A Delsarte–Yudin test of a Reed–Solomon code of length 4 and dimension 2 over GF(7) as a ground state of 1/r⁶ on S²³

N = 49 classical particles lie on the unit sphere in ℝ²⁴, and r is the chord between two. The energy E sums 1/r⁶ over all 1176 pairs, and E₀ is its minimum. The candidate is the values of all polynomials of degree below 2 over GF(7) at 4 fixed points, with each symbol replaced by a vertex of a regular simplex in ℝ⁶ centred at 0 and the whole vector normalized.

Bounds are rounded outwards (lower ones down, upper ones up). Unlike other decimals, differences from a bound (also as percentages) use its printed value.

Words that differ in w places have the inner product 1 − (7/24)w. Any 2 symbols determine a word, so inclusion–exclusion counts its partners as 24 at w = 3, 24 at w = 4.

With t = x·y = 1 − r²/2, a pair has f(t) = 1/(2 − 2t)³. The zonal polynomials of S²³ are P₁ = t, P₂ = (24t² − 1)/23, P₃ = (26t³ − 3t)/23, P₄ = (728t⁴ − 156t² + 3)/575, … Decimals are calculated from unrounded values, and then rounded.
t | partners n | f | P₂ | P₃ | P₄
−1/6 | 24 | 27/343 | −1/69 | 41/2484 | −5/3726
1/8 | 24 | 64/343 | −5/184 | −83/5888 | 379/294400
So E/N = ½ Σ n f = 156/49. The candidate's structure factors S_k = 1 + Σ n P_k are S₁ = 0, S₂ = 0, S₃ = 7007/6624, S₄ = 992299/993600, so it's a 2-design. Any configuration's S_k are sums of squares, and for h = Σ c_k P_k,
2E/N = 49c₀ − h(1) + Σ n (f − h) + Σ_(k≥1) c_k S_k.
A bound needs h ≤ f and c₁, c₂, … ≥ 0.

Interpolating f at its own −1/6, −1/6, 1/8, 1/8 gives Newton coefficients 27/343, 486/2401, 9648/16807, 141696/117649, and h = 18658/117649 + 0.51601 P₁ + (93012/117649) P₂ + 1.0654 P₃. It proves E₀/N ≥ 2.620, and misses the candidate by (c₃S₃)/2 ≈ 0.564.

In an ideal 3-design, the 48 partners would have Σt = −1, Σt² = 25/24, Σt³ = −1. Gauss quadrature puts them at the roots of 576t² + 552t − 1, that is at −0.9601, 0.0018, with weights 1.13, 46.87. Let h touch f nearby. The divided differences of f at −14/15, −14/15, 0, 0 are
order 0: 3375/195112, 3375/195112, 1/8, 1/8
order 1: 0.026841, 22515/195112, 3/8
order 2: 0.094879, 27135/97556
order 3: 0.19636
Newton's products expand as
t + 14/15 = 14/15 + P₁
(t + 14/15)² = 1643/1800 + (28/15) P₁ + (23/24) P₂
(t + 14/15)²t = 7/90 + (5771/5850) P₁ + (161/90) P₂ + (23/26) P₃
So h = 0.14423 + 0.39766 P₁ + 0.44219 P₂ + 0.1737 P₃. The slack f − h = (225/5658248)(t + 14/15)²t²(8331 − 12428t + 4938t²)/(1 − t)³ is nonnegative on [−1, 1). Hence E₀/N ≥ (49c₀ − h(1))/2 ≈ (49 × 0.14423 − 28237/24389)/2, and
2.954 ≤ E₀/N ≤ 3.184.

These bounds differ by 0.230, which is 25% of the 0.903 saved over random positions. Of the slack, 22.6% comes from t = −1/6, 37.3% from t = 1/8 and 40.1% from S₃. The candidate is not a ground state: numerical descent reaches a verified E/N ≤ 2.966, which is below the candidate's E/N by 0.218, or 95% of the gap. So 2.954 ≤ E₀/N ≤ 2.966.

Lower degrees give 2.82 (degree 1, contacts at −0.021) and 2.95 (degree 2, contacts at −1, 0.001).